Raising a lower bound with T1 and T2 operators, a few at a time: 4 electrons in 4 orbitals of methylgermane with its Ge–H6, Ge–H7 and Ge–H8 bonds stretched to 2.70 Å

Methylgermane (CH₆Ge, SMILES C[GeH3]), with its Ge–H6, Ge–H7 and Ge–H8 bonds stretched from 1.49 to 2.70 Å. We keep 4 electrons in 4 localized RHF/def2-SVP orbitals, and freeze the other 40. Filled in the mean field: 1 = σ(Ge–H6), 2 = σ(Ge–H7). Empty: 3 = s(Ge) − s(H6) − s(H7) − s(H8), 4 = σ*(Ge–H7).

Let a_p and b_p remove an up and a down electron from orbital p, and E_pq = a_p†a_q + b_p†b_q. Then H = Σ h_pq E_pq + ½ Σ (pq|rs) (E_pq E_rs − δ_qr E_ps) is defined by these rounded integrals, with h_pq = h_qp and (pq|rs) = (qp|rs) = (rs|pq). Any others are set to zero. That can drop small repulsion integrals, apart from their mean field, which we add to h. With that and the rounding, this H is only a model of the active space. Energies are in millihartree.
h11 = −1145, h22 = −1146, h33 = −909, h44 = −904, h12 = −67, h13 = −8, h14 = −23, h23 = −8, h24 = −25, h34 = −59
(11|11) = 385, (11|22) = 191, (11|33) = 255, (11|44) = 241, (22|22) = 385, (22|33) = 249, (22|44) = 299, (33|33) = 270, (33|44) = 253, (44|44) = 315
(12|12) = 13, (13|13) = 70, (14|14) = 29, (23|23) = 67, (24|24) = 68, (34|34) = 61
(11|12) = 5, (11|13) = −58, (11|14) = 7, (11|23) = 42, (11|24) = 19, (11|34) = −41, (22|12) = 4, (22|13) = 42, (22|14) = 17, (22|23) = −57, (22|24) = −19, (22|34) = 84, (33|12) = 2, (33|13) = −2, (33|14) = 6, (33|24) = −11, (33|34) = −2, (44|12) = 12, (44|13) = 35, (44|14) = −15, (44|23) = −5, (44|24) = 13, (44|34) = 24
(12|13) = 18, (12|14) = −7, (12|23) = 18, (12|24) = 19, (12|34) = −3, (13|14) = −26, (13|23) = −7, (13|24) = 5, (13|34) = 22, (14|23) = −10, (14|24) = −7, (14|34) = 15, (23|24) = 56, (23|34) = −46, (24|34) = −21

E₀ is the lowest energy of this finite-basis H for N↑ = 2 up and N↓ = 2 down electrons. Write u_p = a_p†a_p and d_p = b_p†b_p for the occupations. ⟨H⟩ is linear in the moments, the expectation values of normal-ordered products, which make up the reduced density matrices (RDMs). As H is real, we can take the state to be real, so that a product and its adjoint have the same moment. We also average every state over exchanging up and down, so that ⟨d1⟩ = ⟨u1⟩ and so on. Minimizing ⟨H⟩ over all values of the moments that meet a chosen set of necessary conditions is a semidefinite program, and gives a lower bound (the variational 2-RDM method, or bootstrap).

The N-representability conditions that we impose are:
- Sum rules: ⟨(N↑ − 2)X⟩ = ⟨(N↓ − 2)X⟩ = 0, where X is 1, a_p†a_q or b_p†b_q.
- The square O†O has ⟨O†O⟩ ≥ 0 for every real combination O of the operators in a chosen basis, so that their moment matrix ⟨A†B⟩ is positive semidefinite. It has a block for each way of changing N↑ and N↓, up to exchanging them: a†a (with b†b and 1), a†b, aa, ba, a†a†, a†b†, a and a†. Complete blocks give the P (pair), Q (hole pair) and G (particle–hole) conditions.

For a cubic operator O, the three-body terms cancel in the anticommutator {O†, O} = O†O + OO†, which we take as its square. So ⟨{O†, O}⟩ ≥ 0 is one more condition on the same moments (Erdahl). Cubic operators in the basis get blocks of their own, with entries ⟨{A†, B}⟩. The blocks are a†aa (with b†ba) and b†aa, which if complete give the T2 condition, and aaa and baa, which give T1.

This H is small enough to diagonalize, so we do that first. To make a trial state, we take the main kets of the exact lowest state, and optimize and round their amplitudes. This trial state, which we don't normalize, gives an upper bound. In its kets, pq creates the singlet pair a_p†b_q† + a_q†b_p†, and pp creates a_p†b_p†.
ψ = 500|11 22⟩ − 91|11 33⟩ − 83|22 33⟩ − 77|11 34⟩ − 68|11 44⟩ − 48|12 33⟩ + 29|22 34⟩ + 23|14 23⟩ + 23|33 44⟩ + 18|13 22⟩ − 17|22 44⟩ + 6|14 33⟩ + 6|23 44⟩ + 5|11 23⟩ + 5|13 24⟩ − 5|24 33⟩ − 4|12 44⟩ + 3|13 44⟩
Its energy is U ≈ −3131.698, and its correlation energy, counted from its first ket, is 58. The orbitals hold 1.91, 1.80, 0.20 and 0.09 electrons. By the gap we mean U minus the lower bound, and by a gain or loss a rise or fall of the lower bound. We also use E₀ to judge our progress and decide when to stop.

We start with every linear and quadratic operator in the basis. The bound is then −3132.792.

At each step we look for single operators or small groups that would rule out the current minimizer, and shortlist them, mainly by cheap estimates that use ψ. We try each candidate by solving again, and keep the one that raises the bound most per operator. Those that we show or work through are picked afterwards: the winner, and a sample that favours large gains and violations. Choices are made before rounding, and ties or very near ties are broken arbitrarily. Gains, losses and computed bounds follow from the rounded gaps, so a very small gain or loss shows as zero. Moments, matrix entries, weights and other diagnostics are each rounded from unrounded values, so they can disagree in the last digits, or show as zero when small. Numbers are computed in floating point unless they are called proved. Proved bounds are rounded outwards, and the windows between them come from the printed numbers, as do percentages. By the minimizer we mean the optimal moments, taken near their analytic centre if they aren't unique.

Step 1. The gap is 1.094. We try 24 candidates, and show 7.
Gains from some candidates: b1†a3a1, b1†a4a1 and b2†a4a1 → 0.034; b1†a3a1, b2†a2a1 and b2†a4a1 → 0.015; b2†a4a1 and b4†a4a3 → 0.013; b2†a4a3, b3†a4a1, b3†a4a2, b4†a3a2 and b4†a4a2 → 0.128; b2a2a1, b3a3a1, b4a3a1, b4a4a1 and b3a3a2 → 0.128; b3a3a1, b3a3a2, b1a4a2, b1a4a3 and b2a4a3 → 0.122; b2a3a2, b1a4a2 and b2a4a3 → 0.015.
A larger group can help where its members can't. So when progress is slow, we may also add many of a block's operators at once, and repeatedly drop those that the certificate needs least. Of the groups along the way that are small enough for one step (never over 14) and keep over 15% of the gain that the pruning starts with, we take the one that gains most per operator. Blocks that are hardly violated or lack fewer than four operators are left out. A dash means that the operators added gain too little to be worth pruning, or that pruning left no such group. In block a†aa the pruning starts from only 64 of the missing operators.
block | lowest eigenvalue if complete | missing operators | gain from all | group left by pruning | its gain | per operator
a†aa | −0.0083 | 88 | 1.084 | – | – | –
b†aa | −0.0054 | 24 | 1.041 | b1†a2a1, b1†a3a1, b1†a4a1, b1†a4a3, b2†a3a1, b2†a4a1, b2†a3a2, b2†a4a3, b3†a2a1, b3†a3a1, b3†a4a1, b4†a3a1, b4†a3a2, b4†a4a3 | 0.721 | 0.052
baa | −0.0054 | 24 | 1.041 | b1a2a1, b2a2a1, b4a2a1, b2a4a1, b4a4a1, b1a3a2, b2a3a2, b3a3a2, b1a4a2, b2a4a2, b3a4a2, b4a4a2, b1a4a3, b3a4a3 | 0.721 | 0.052
We keep b1a2a1, b2a2a1, b4a2a1, b2a4a1, b4a4a1, b1a3a2, b2a3a2, b3a3a2, b1a4a2, b2a4a2, b3a4a2, b4a4a2, b1a4a3 and b3a4a3.

In tables, O combines the new operators, and perhaps some already in the basis, so that its square has a negative average at the minimizer.

Step 2. The gap is 0.373. We try 14 candidates, and show 6.
The minimizer has ⟨u3⟩ = 0.0989 (0.0977 in ψ) and ⟨a2†b2†b3a3⟩ = −0.1599 (−0.1575 in ψ; coefficient 134 in ⟨H⟩, counting every term with this moment). For A = b3a3a1, B = b4a4a1, C = b2a2a1 and D = b1a2a1,
⟨{A†, A}⟩ = 1 − ⟨u1⟩ − 2⟨u3⟩ + ⟨u1u3⟩ + ⟨u1d3⟩ + ⟨u3d3⟩ = 0.03798
⟨{A†, B}⟩ = ⟨a3†b3†b4a4⟩ = 0.02863, ⟨{B†, B}⟩ = 1 − ⟨u1⟩ − 2⟨u4⟩ + ⟨u1u4⟩ + ⟨u1d4⟩ + ⟨u4d4⟩ = 0.0498
⟨{A†, C}⟩ = ⟨a2†b2†b3a3⟩ = −0.15985, ⟨{B†, C}⟩ = ⟨a2†b2†b4a4⟩ = −0.1242, ⟨{C†, C}⟩ = 1 − ⟨u1⟩ − 2⟨u2⟩ + ⟨u1u2⟩ + ⟨u1d2⟩ + ⟨u2d2⟩ = 0.8591
⟨{A†, D}⟩ = ⟨a1†b2†b3a3⟩ = 0.08013, ⟨{B†, D}⟩ = ⟨a1†b2†b4a4⟩ = 0.0009, ⟨{C†, D}⟩ = −⟨a1†a2⟩ + ⟨d1a1†a2⟩ + ⟨d2a1†a2⟩ = 0.0009, ⟨{D†, D}⟩ = 1 − 2⟨u1⟩ − ⟨u2⟩ + ⟨u1u2⟩ + ⟨u1d1⟩ + ⟨u1d2⟩ = 0.858
So O = A − 0.17B + 0.16C − 0.1D has ⟨{O†, O}⟩ = −0.00016, against 0.00021 in ψ.
Adding b3a3a1 gains 0.059.
Other candidates:
add | O | ⟨{O†, O}⟩ | in ψ | gain
b3a2a1 | b4a2a1 + 0.5 b3a2a1 − 0.3 b2a4a1 + 0.3 b2a3a2 − 0.1 b3a4a2 − 0.03 b1a2a1 | −0.00038 | 0.00019 | 0.036
b1a3a1 | b2a4a1 − 0.9 b4a2a1 + 0.2 b2a4a2 − 0.13 b1a3a1 − 0.06 b2a3a2 − 0.06 b3a4a3 | −0.00025 | 0.00016 | 0.034
b1a4a1 | b1a4a2 + 0.6 b2a4a1 − 0.3 b1a4a1 + 0.3 b2a4a2 − 0.14 b3a4a3 | −0.00059 | 0.00056 | 0.025
b2a4a3 | b1a4a3 + b2a4a3 − 0.2 b4a4a1 + 0.05 b3a4a3 + 0.04 b1a2a1 | −0.0012 | 0.00070 | 0.076
b4a4a3 | b2a4a2 − 0.9 b2a4a1 + 0.3 b2a3a2 + 0.22 b3a4a3 + 0.11 b4a4a3 | −0.0011 | 0.00041 | 0.128
We keep b4a4a3.

The dual solution is a certificate: it writes ⟨H⟩ as the bound plus nonnegative terms, such as weighted squares. A term's slack is its value in ψ, so the slacks add up to the gap and show where the bound, or ψ, falls short. In a tight certificate, an operator's square can therefore have a large weight only if the operator nearly annihilates ψ. A certificate's split into squares isn't unique, so squares that we quote in different places can come from different splits.

Step 3. The gap is 0.245. We try 13 candidates, and show 6.
Slack in each block or other part of the certificate, leaving out any that rounds to zero: a†a 0.094, a†b 0.016, aa 0.001, ba 0.035, a†a† 0.001, a†b† 0.070, baa 0.028.
Terms with most slack, taking at most one from each block: the square of a1†b1† − 0.23 a1†b3† − 0.23 a3†b1† + 0.16 a3†b3† + … with weight 227 has 0.05; the square of a2†a3 + b2†b3 + 0.97 a2†a4 + 0.97 b2†b4 + … with weight 25 has 0.05.
The minimizer has ⟨u4⟩ = 0.0461 (0.0455 in ψ) and ⟨u3⟩ = 0.0982 (0.0977 in ψ). For A = b3a4a2, B = b4a3a2, C = b4a2a1 and D = b4a4a1,
⟨{A†, A}⟩ = 1 − ⟨u2⟩ − ⟨u3⟩ − ⟨u4⟩ + ⟨u2u4⟩ + ⟨u2d3⟩ + ⟨u3d4⟩ = 0.02726
⟨{A†, B}⟩ = ⟨a3†b4†b3a4⟩ = 0.02371, ⟨{B†, B}⟩ = 1 − ⟨u2⟩ − ⟨u3⟩ − ⟨u4⟩ + ⟨u2u3⟩ + ⟨u2d4⟩ + ⟨u3d4⟩ = 0.02253
⟨{A†, C}⟩ = −⟨a1†b4†b3a4⟩ = 0.00109, ⟨{B†, C}⟩ = ⟨a1†a3⟩ − ⟨u2a1†a3⟩ − ⟨d4a1†a3⟩ = 0.00183, ⟨{C†, C}⟩ = 1 − ⟨u1⟩ − ⟨u2⟩ − ⟨u4⟩ + ⟨u1u2⟩ + ⟨u1d4⟩ + ⟨u2d4⟩ = 0.0028
⟨{A†, D}⟩ = ⟨a1†b4†b3a2⟩ = 0.02477, ⟨{B†, D}⟩ = ⟨a1†a4†a3a2⟩ = 0.01414, ⟨{C†, D}⟩ = −⟨a2†a4⟩ + ⟨u1a2†a4⟩ + ⟨d4a2†a4⟩ = 0.0007, ⟨{D†, D}⟩ = 1 − ⟨u1⟩ − 2⟨u4⟩ + ⟨u1u4⟩ + ⟨u1d4⟩ + ⟨u4d4⟩ = 0.0491
So O = A − 0.9B + 0.3C − 0.24D has ⟨{O†, O}⟩ = −0.00030, against 0.00071 in ψ.
Adding b4a3a2 gains 0.049.
Other candidates:
add | O | ⟨{O†, O}⟩ | in ψ | gain
b1a3a1 | b1a4a2 + 0.6 b2a4a2 − 0.4 b4a2a1 − 0.2 b1a3a1 + 0.1 b3a4a2 + 0.03 b4a4a3 | −0.00038 | 0.00025 | 0.052
b2a3a1 | b1a4a2 + 0.9 b2a4a2 − 0.5 b2a3a1 + 0.3 b2a3a2 − 0.1 b4a4a2 + 0.04 b4a4a3 | −0.00066 | 0.00033 | 0.026
b3a3a1 | b2a4a1 − 0.73 b3a3a1 + 0.17 b4a4a1 − 0.11 b2a2a1 − 0.1 b3a4a3 + 0.07 b1a2a1 | −0.00028 | 0.00014 | 0.017
b4a3a1 | b4a3a1 − 0.7 b4a4a1 − 0.7 b4a4a2 + 0.3 b1a3a2 + 0.05 b2a2a1 − 0.03 b4a4a3 | −0.0011 | 0.00024 | 0.033
b1a4a1 | b1a4a2 + 0.8 b2a4a2 − 0.74 b4a2a1 − 0.27 b1a4a1 + 0.05 b4a4a3 | −0.00040 | 0.00069 | 0.027
We keep b1a3a1.

Step 4. The gap is 0.193. We try 11 candidates, and show 6.
add | O | ⟨{O†, O}⟩ | in ψ | gain
b2a3a1 | b2a4a1 − 0.7 b4a2a1 − 0.3 b2a3a1 − 0.11 b3a4a3 − 0.04 b4a4a2 − 0.04 b4a4a3 | −0.000076 | 0.000036 | 0.024
b4a3a1 | b2a4a1 − 0.26 b4a3a1 + 0.25 b4a4a1 + 0.2 b4a4a2 − 0.1 b3a4a3 − 0.07 b1a3a1 | −0.000081 | 0.000071 | 0.016
b1a4a1 | b1a4a3 + 0.4 b1a3a1 − 0.4 b3a4a2 − 0.37 b1a4a1 − 0.3 b1a3a2 + 0.1 b4a4a1 | −0.00063 | 0.00024 | 0.036
b3a4a1 | b3a4a1 + 0.8 b2a4a1 + 0.6 b1a4a3 − 0.23 b4a4a1 + 0.12 b2a2a1 − 0.1 b2a3a2 | −0.00030 | 0.00033 | 0.038
b4a3a2 | b4a2a1 − 0.5 b4a3a2 + 0.26 b2a3a2 − 0.2 b4a4a2 − 0.13 b3a3a2 − 0.04 b3a4a3 | −0.00038 | 0.00033 | 0.036
b2a4a3 | b2a4a1 − 0.7 b2a4a3 + 0.2 b4a4a1 − 0.11 b3a4a3 − 0.1 b1a3a1 − 0.1 b3a4a2 | −0.00041 | 0.00015 | 0.053
We keep b2a4a3. To see why b2a4a3 and b2a2a1 go together, note that b2a4a3|14 23⟩ = −b2a2a1|11 22⟩ and b2a4a3|13 24⟩ = b2a2a1|11 22⟩. In ψ, |14 23⟩, |13 24⟩ and |11 22⟩ have amplitudes 23, 5 and 500, so they cancel in b2a4a3 + 0.036 b2a2a1. Its square averages to 0.0013 in ψ, against 0.0025 for b2a4a3 alone. The new certificate has b2a4a3 in the square of b2a4a3 + 0.9 b1a4a3 + 0.76 b4a4a2 + 0.6 b3a4a2 + …, with weight 54, and its cross terms with b2a4a3 supply −97 of the coefficient −268 of ⟨a1†a2⟩ in ⟨H⟩.

Step 5. The gap is 0.140. We try 7 candidates, and show 5.
Slack by part: a†a 0.060, a†b 0.006, ba 0.015, a†b† 0.034, baa 0.025.
add | O | ⟨{O†, O}⟩ | in ψ | gain
b3a2a1 | b3a2a1 − 0.9 b1a3a2 + 0.64 b2a3a2 + 0.36 b2a4a2 − 0.07 b1a2a1 − 0.04 b4a4a3 | −0.00012 | 0.00039 | 0.030
b4a3a1 | b4a3a1 + 0.7 b4a2a1 − 0.6 b4a4a1 − 0.58 b4a4a2 + 0.5 b1a3a2 + 0.07 b2a2a1 | −0.00021 | 0.00012 | 0.013
b1a4a1 | b1a4a3 − 0.4 b3a4a2 + 0.35 b1a3a1 − 0.3 b1a4a1 − 0.3 b1a3a2 + 0.11 b4a4a1 | −0.00011 | 0.00016 | 0.021
b3a4a1 | b3a4a1 + 0.8 b2a4a1 + 0.6 b1a4a3 − 0.24 b4a4a1 + 0.12 b2a2a1 − 0.1 b2a3a2 | −0.00030 | 0.00033 | 0.036
b4a3a2 | b4a3a2 − b1a4a3 + 0.9 b3a3a2 − 0.13 b1a2a1 + 0.1 b2a2a1 − 0.03 b3a4a3 | −0.00038 | 0.000066 | 0.040
We keep b4a3a2.

Step 6. The gap is 0.100. We try 7 candidates, and show 5.
Terms with most slack: the square of a1†a3 + b1†b3 − 0.68 a1†a4 − 0.68 b1†b4 + … with weight 49 has 0.020; the square of a1†b1† − 0.32 a2†b2† − 0.29 a1†b3† − 0.29 a3†b1† + … with weight 173 has 0.018; the square of b4a4 + 0.35 b4a3 + 0.35 b3a4 + 0.29 b2a2 + … with weight 127 has 0.013.
add | O | ⟨{O†, O}⟩ | in ψ | gain
b3a2a1 | b3a2a1 − 0.86 b1a3a2 + 0.5 b2a3a2 − 0.07 b1a2a1 − 0.07 b4a4a3 − 0.04 b3a4a3 | −0.00018 | 0.00037 | 0.032
b2a3a1 | b1a4a2 − 0.7 b2a3a1 + 0.13 b1a3a1 − 0.12 b3a4a3 − 0.06 b4a4a3 − 0.05 b4a4a2 | −0.00013 | 0.000070 | 0.015
b4a3a1 | b4a3a1 + 0.9 b4a3a2 + 0.45 b3a3a2 − 0.3 b4a4a1 + 0.16 b2a2a1 − 0.07 b1a2a1 | −0.00020 | 0.00019 | 0.019
b1a4a1 | b1a4a2 − 0.7 b1a4a1 + 0.47 b1a3a1 − 0.16 b3a4a3 − 0.15 b2a3a2 − 0.01 b1a2a1 | −0.00023 | 0.000065 | 0.010
b3a4a1 | b1a4a3 + 0.9 b3a4a1 − 0.28 b4a4a1 + 0.1 b2a2a1 + 0.07 b3a4a3 + 0.03 b1a2a1 | −0.00012 | 0.00044 | 0.027
We keep b3a2a1.

With 19 operators added, the bound is −3131.766 and the gap is 0.068. We stop here, because little is left to gain in this way.

Gains from completing one block: a†aa → 0.058; b†aa → 0.015; aaa → 0.000; baa → 0.015.
Completing every cubic block would leave a gap of 0.010.

The sum-of-squares certificate for the conditions that we chose, rounded to rational numbers and verified in exact arithmetic, proves E₀ ≥ −3131.766. These are some of its main squares:
weight | operator | slack
239 | b2a4a1 + 0.25 b2a4a3 + 0.21 b4a2a1 − 0.13 b2a4a2 + … | 0.006
170 | b3a4a2 + 0.56 b4a4a2 − 0.5 b2a4a2 + 0.46 b3a3a2 + … | 0.002
130 | b1a4a3 + 0.4 b2a4a3 + 0.36 b4a2a1 + 0.26 b4a4a2 + … | 0.003
102 | b2a4a2 + 0.65 b3a2a1 − 0.58 b3a3a2 + 0.55 b2a3a2 + … | 0.003
63 | b1a4a2 − 0.5 b4a4a2 + 0.38 b4a2a1 − 0.38 b1a3a2 + … | 0.001
34 | b4a2a1 − 0.81 b1a3a2 + 0.74 b3a2a1 + 0.6 b2a3a2 + … | 0.001
Since b1a4a2 takes an electron from the nearly empty σ*(Ge–H7), and its adjoint puts an electron into the nearly full σ(Ge–H6), both nearly annihilate ψ, and its square averages to only 0.012 there.
Since b4a2a1 takes an electron from the nearly empty σ*(Ge–H7), and its adjoint puts an electron into the nearly full σ(Ge–H6), both nearly annihilate ψ, and its square averages to only 0.0024 there.

With the trial state, we have proved −3131.766 ≤ E₀ ≤ −3131.697, a window of 0.069, or 0.12% of ψ's correlation energy. Our earlier diagonalization gave E₀ ≈ −3131.708, so the lower bound is off by 0.058 and the upper by 0.011.